Barta bounds for the 5gδ level of CH⁶⁺ at R = 1.2

An electron in ℝ³ has H = −½Δ − 6/r_A − 1/r_B in atomic units, with A and B fixed 1.2 apart. With ξ = (r_A+r_B)/1.2 and η = (r_B−r_A)/1.2, 5gδ is ρ²e^(2iφ)f(ξ)g(η), in cylindrical ρ and φ, where f has no node and g has 2 nodes. We enclose its energy E without any integral.

Bounds are rounded outwards (lower ones down, upper ones up). Gaps come from the printed bounds.

For E = −(25/18)p², 2r_Ar_B(H−E) acts on fg as the sum of
X = −(ξ²−1)∂² − 6ξ∂ + p²(ξ²−1) − 8.4ξ and Y = −(1−η²)∂² + 6η∂ + p²(1−η²) − 6η.
X's lowest eigenvalue α and Y's third β grow with p and cancel at 5gδ, so α + β ≥ 0 at some p proves E ≥ −(25/18)p². Barta's inequality, applied between the nodes, keeps them within the ranges of Xf/f and Yg/g for trial functions with the right numbers of nodes. These ratios have poles unless Xf and Yg vanish at the nodes.

From below, take p = 0.8424, t = (ξ−1)/(ξ+1) in [0,1), and f = (ξ+1)^(1.9858) e^(−0.8424ξ)h(t). Then Xf/f has the term (1.6848×4.9858 − 8.4)ξ ≥ 0.00007584, and the rest is −9.3031 − 7.9150t − [t(1−t)²h″ + (3 − 1.398t − 4.9716t²)h′]/h. Put h = exp(∫v dt) with v = 0.9529. That makes the rest
−12.1618 − 7.4909t + 6.5535t² − 0.9080t³,
whose turning and end values are −12.1618 at t = 0, −14.5121 at 0.66 and −14.0072 at 1. Adding the ξ term's 0.00007584, α ≥ −14.513.
Put g = (η+0.2404)(η−0.496)exp(∫v dη) with v = ℓ + (η+0.2404)(η−0.496)(−0.0031 + 0.0002η), where ℓ ≈ 0.6000 + 0.0313η has the least degree that makes Yg vanish at −0.2404 and 0.496. Then Yg/g = 0.7096 − 6η − 0.7096η² − (1−η²)(0.3925 + 0.0322η − 0.0022η² + (4×10⁻⁵)η³ + (2×10⁻⁵)η⁴ − (1×10⁻⁶)η⁵ + (4×10⁻⁸)η⁶) + 6η(0.6004 + 0.0321η − 0.0032η² + 0.0002η³) − (−14.1990 − 2.4287η − 0.1259η² + 0.0125η³ − 0.0008η⁴), the last bracket coming from differentiating the factor (η+0.2404)(η−0.496). That is
14.5161 − 0.0011η + 0.0033η² + 0.0007η³ − 0.0002η⁴ + (4×10⁻⁵)η⁵ + (2×10⁻⁵)η⁶ − (1×10⁻⁶)η⁷ + (4×10⁻⁸)η⁸,
whose turning and end values are 14.5195 at η = −1, 14.5160 at 0.15 and 14.5190 at 1. So β ≥ 14.516, α + β ≥ 0.003, and E ≥ −(25/18)(0.8424)² ≥ −0.9857. Here and below, coefficients are shown rounded, but each step and value uses the exact ones.

From above, take p = 0.78, and f = (ξ+1)^(2.38) e^(−0.78ξ)h(t). Then Xf/f has the term (1.56×5.38 − 8.4)ξ ≤ −0.0072, and the rest is −10.853 − 10.424t − [t(1−t)²h″ + (3 − 0.36t − 5.76t²)h′]/h. Put h = exp(∫v dt) with v = 1.71. That makes the rest
−15.983 − 12.733t + 15.698t² − 2.924t³,
whose turning and end values are −15.983 at t = 0, −18.803 at 0.47 and −15.942 at 1. Adding the ξ term's −0.0072, α ≤ −15.94.
Put g = (η+0.24)(η−0.5)exp(∫v dη) with v ≈ 0.607 + 0.083η, which makes Yg vanish at −0.24 and 0.5. Then Yg/g = 0.608 − 6η − 0.608η² − (1−η²)(0.452 + 0.101η + 0.007η²) + 6η(0.607 + 0.083η) − (−14.035 − 2.472η − 0.331η²)
= 14.192 + 0.015η + 0.665η² + 0.101η³ + 0.007η⁴,
whose turning and end values are 14.748 at η = −1, 14.192 at −0.01 and 14.979 at 1. So β ≤ 14.98, α + β ≤ −0.96, and E ≤ −(25/18)(0.78)² ≤ −0.845.

At p = 0.8424, α's floor −14.513 becomes −17.22 without the coefficient 0.9529. At p = 0.8424, β's floor 14.516 becomes 12.43 with the node −0.2404 at −0.2904, 9.80 with the node −0.2404 at −0.1904, 8.62 with the node 0.496 at 0.446, 11.62 with the node 0.496 at 0.546, 14.498 without the coefficient −0.0031 and 14.516 without the coefficient 0.0002. Without (ξ+1)^(1.9858), Xf/f would fall like −3.3456ξ and give no bound.

Tuning p, the nodes and the polynomials in the two exponents, of the listed degrees in t and η, gives these bounds on E. It starts from a fit to the finite-difference results below. The slack is how far the floors lie under α and β at the true p.
degrees | lower | upper | gap/(−E) | slack under α, β | time
0, 2 | −1.11 | −0.61 | 51% | 3, 0.01 | 0.2 s
0, 3 | −1.11 | −0.61 | 51% | 3, 0.0005 | 0.1 s
1, 4 | −0.986 | −0.910 | 7.7% | 0.04, 3×10⁻⁶ | 90 ms
1, 5 | −0.986 | −0.910 | 7.7% | 0.04, <10⁻⁶ | 0.1 s
2, 6 | −0.9839 | −0.9818 | 0.21% | 0.01, <10⁻⁶ | 0.1 s
3, 8 | −0.98345 | −0.98308 | 0.038% | 0.0005, <10⁻⁶ | 0.1 s
4, 10 | −0.983431 | −0.983407 | 0.0024% | 0.0001, <10⁻⁶ | 0.4 s

Finite differences, uncertified, give E ≈ −0.983424 and α = −β ≈ −14.52, with g vanishing at η ≈ −0.240 and 0.496.